The hyperfine ground state of a trapped electron with 50 nuclei

A spin 1/2, S₁, has H = Σ A S₁·I (model values, MHz) with 6 × ³⁵Cl (I = 3/2, A = 40), 6 × ²³Na (I = 3/2, A = 30), 6 × ¹⁹F (I = 1/2, A = 12), 8 × ³⁵Cl (I = 3/2, A = 5) and 24 × ¹⁹F (I = 1/2, A = 4). Bound the lowest energy E₀.

Bounds are rounded outwards (lower ones down, upper ones up), term by term in the sums for δ. Errors come from the printed bounds.

E₀ is at least the sum of the minima of H's parts, and for spins a ≤ b a dot product lies between −a(b+1) and ab. Nucleus by nucleus, E₀ ≥ −6×40×(1/2)×(3/2 + 1) − 6×30×(1/2)×(3/2 + 1) − 6×12×(1/2)×(1/2 + 1) − 8×5×(1/2)×(3/2 + 1) − 24×4×(1/2)×(1/2 + 1) = −701.

Call the groups' total spins S₂ to S₆. A star of bonds has no sign problem, so by Perron–Frobenius the ground state has each at its largest size, K = 6×3/2 = 9 for S₂, 6×3/2 = 9 for S₃, 6×1/2 = 3 for S₄, 8×3/2 = 12 for S₅ and 24×1/2 = 12 for S₆. Lieb–Mattis gives its total spin, S = |9 + 9 + 3 + 12 + 12 − 1/2| = 89/2. The collinear state gives E₀ ≤ −(1/2)×(40×9 + 30×9 + 12×3 + 5×12 + 4×12) = −387, and group by group E₀ ≥ −40×(1/2)×(9 + 1) − 30×(1/2)×(9 + 1) − 12×(1/2)×(3 + 1) − 5×(1/2)×(12 + 1) − 4×(1/2)×(12 + 1) = −432.5.

Slice the couplings into nested layers, each with one coupling to a sum of spins S(…):
  10 S₁·S₂ ≥ −10×(1/2)×(9 + 1) = −50
  18 S₁·S(2,3) ≥ −18×(1/2)×(18 + 1) = −171
  7 S₁·S(2,3,4) ≥ −7×(1/2)×(21 + 1) = −77
  S₁·S(2,3,4,5) ≥ −1×(1/2)×(33 + 1) = −17
  4 S₁·S(2…6) ≥ −4×(1/2)×(45 + 1) = −92
So E₀ ≥ −407.

For spin 1/2 and A > 0 the ground state has every group up and the central spin down, mixed with single flip-flops. Its energy is −ΣAK/2 − δ, where the secular equation reads δ = Σ A²K/(2ΣAK + 2δ − A). Here 2ΣAK = 1548 and A²K = 40²×9 = 14400, 30²×9 = 8100, 12²×3 = 432, 5²×12 = 300, 4²×12 = 192. The right side falls with δ, so upper and lower bounds alternate, starting from half the largest A:
  δ ≤ 20 gives δ ≥ 14400/1548 + 8100/1558 + 432/1576 + 300/1583 + 192/1584 ≥ 9.3 + 5.19 + 0.27 + 0.18 + 0.12 = 15.06
  δ ≥ 15.06 gives δ ≤ 14400/1538.12 + 8100/1548.12 + 432/1566.12 + 300/1573.12 + 192/1574.12 ≤ 9.37 + 5.24 + 0.28 + 0.2 + 0.13 = 15.22
  δ ≤ 15.22 gives δ ≥ 14400/1538.44 + 8100/1548.44 + 432/1566.44 + 300/1573.44 + 192/1574.44 ≥ 9.36 + 5.231 + 0.275 + 0.19 + 0.121 = 15.177
  δ ≥ 15.177 gives δ ≤ 14400/1538.354 + 8100/1548.354 + 432/1566.354 + 300/1573.354 + 192/1574.354 ≤ 9.361 + 5.232 + 0.276 + 0.191 + 0.122 = 15.182
So E₀ ≥ −(1548/4 + 15.182) = −402.182, and E₀ ≤ −402.177.

From above, couple spins of sizes a and b to c (a ⊗ b → c), step by step. In a coupled state Sᵢ acts as gᵢS(X) (projection theorem), with g = 1 at first. Joining X to Y adds the energy G times the product S(X)·S(Y), where G = Σ A gᵢgⱼ over the bonds between them:
  Align S(2,3) to 18: g = 1/2.
  Align S(4,5,6) to 27: g = 1/9 for spin 3 and 4/9 for spin 12.
  S₁ with S(2,3), 1/2 ⊗ 18 → 35/2: product (323.75 − 0.75 − 342)/2 = −9.5, G = 40×(1/2) + 30×(1/2) = 35, energy −332.5; g scales by (0.75 − 9.5)/323.75 = −1/37 and 38/37.
  S(1,2,3) with S(4,5,6), 35/2 ⊗ 27 → 89/2: product (2024.75 − 323.75 − 756)/2 = 472.5, G = 12×(−1/37)×(1/9) + 5×(−1/37)×(4/9) + 4×(−1/37)×(4/9) = −16/111, energy −2520/37.
So E₀ ≤ −332.5 − 2520/37 = −29645/74, with S = 89/2.

Diagonalizing 6 states certifies −402.1804 ≤ E₀ ≤ −402.1803 MHz. Measured from the upper end, and relative to the 15.1803 that it gains below the collinear state, the errors are 1968% for nuclei, 200% for groups, 32% for layers, 0.011% for δ's lower bound on E₀ and 10% for the coupled state. At total Sᶻ = 89/2, ⟨Sᶻ⟩ ≈ −0.481 for S₁, 8.988 for S₂, 8.993 for S₃, 3.000 for S₄, 12.000 for S₅ and 12.000 for S₆.